Relaxation rate of a birth–death process with self-repressed production

A count n = 0, 1, 2, … rises by one at rate b(n) = 20/(n + 5) (self-repressed production) and falls by one at rate d(n) = 0.1n(n − 1) + n²/(n² + 4) (pairwise competition + sigmoidal predation). Bound the generator's gap Δ, with no cut-off on n.

Bounds are rounded outwards (lower ones down, upper ones up), and the constant B in Hardy's inequality is rounded up. Percentages come from the printed bounds.

For any observable f, the differences f(n+1) − f(n) decay under a tridiagonal matrix whose row n is −d(n), a(n) = b(n) + d(n+1), −b(n+1). Constants drop out, so its lowest level is Δ. A positive trial vector with successive ratios v(n) gives Chen's Barta-type bound Δ ≥ inf κ(n), κ = a(n) − d(n)/v(n−1) − b(n+1)v(n).
With v = 1, κ = (n⁷ + 13n⁶ + 61n⁵ + 267n⁴ + 618n³ + 1820n² + 2820n + 2600)/[5(n + 6)(n + 5)(n² + 2n + 5)(n² + 4)], and runs 13/15, 41/42, 0.949, 0.985, 1.08, 1.22, …. Its least value is at n = 0, so Δ ≥ 13/15.

From π(n+1)/π(n) = b(n)/d(n+1), the equilibrium π runs 0.0011, 0.021, 0.100, 0.222, 0.278, 0.216, 0.111, 0.039, 0.010, …, with median 4. Hardy's inequality gives Δ ≥ 1/(4B), where B is the largest product of a tail's probability and the resistance Σ1/(πb) between it and the median. From the unrounded π, the largest on each side are 0.1226 × 5.284 for n ≤ 2 and 0.1620 × 3.940 for n ≥ 6. So Δ ≥ 1/(4 × 0.648) ≥ 0.385.

To force κ ≥ x, take p(n) = b(n+1)v(n) from the pivots p(n) = a(n) − x − b(n)d(n)/p(n−1). Long values of b, d and a are shown to five digits, but used unrounded:
n | b | d | a | p at x = 1.08, rounded down | at 1.1, up
0 | 4 | 0 | 4.2 | 3.12 | 3.1
1 | 10/3 | 0.2 | 121/30 | 2.73 | 2.72
2 | 20/7 | 0.7 | 1888/455 | 2.33 | 2.32
3 | 2.5 | 84/65 | 4.5 | 2.03 | 2.01
4 | 20/9 | 2 | 1327/261 | 1.81 | 1.78
5 | 2 | 83/29 | 5.9 | 1.65 | 1.59
6 | 20/11 | 3.9 | 6.9427 | 1.56 | 1.39
7 | 5/3 | 1358/265 | 2093/255 | 1.65 | 0.964
8 | 20/13 | 556/85 | 9.6914 | – | −1.84
As p(7) ≥ b(8), continue with v = 1. Then κ(8 + j) − 1.08 ≥ (5j⁷ + 318j⁶ + 8498j⁵ + 123928j⁴ + 1065077j³ + 5384870j² + 14776624j + 16874880)/[25(j + 14)(j + 13)(j² + 16j + 68)(j² + 18j + 85)] ≥ 0, so Δ ≥ 1.08. The pivot −1.84 shows that a finite block has a level at or below 1.1, so Δ ≤ 1.1.

The same two tests, with x optimized:
pivots kept | tail v | Δ ≥ | Δ ≤ | width over the best upper bound | seconds
2 | 1 | 0.949 | 3.30 | 216% | 0.4
3 | 1 | 0.953 | 2.47 | 139% | 0.4
5 | 1 | 1.016 | 1.48 | 43% | 0.4
7 | 1 | 1.078 | 1.147 | 6.3% | 0.4
9 | 1 | 1.08925 | 1.0925 | 0.30% | 0.4
10 | 1 | 1.08961 | 1.09007 | 0.042% | 0.4
12 | 1 | 1.08966 | 1.08968 | 0.0018% | 0.4

So 1.08966 ≤ Δ ≤ 1.08968, a width of 0.0018% of the upper bound. Hardy reaches 35% of that bound, and v = 1 reaches 80%. The test function n has ⟨b⟩/Var n ≈ 2.25/2.05, about 1.01 times that bound (uncertified).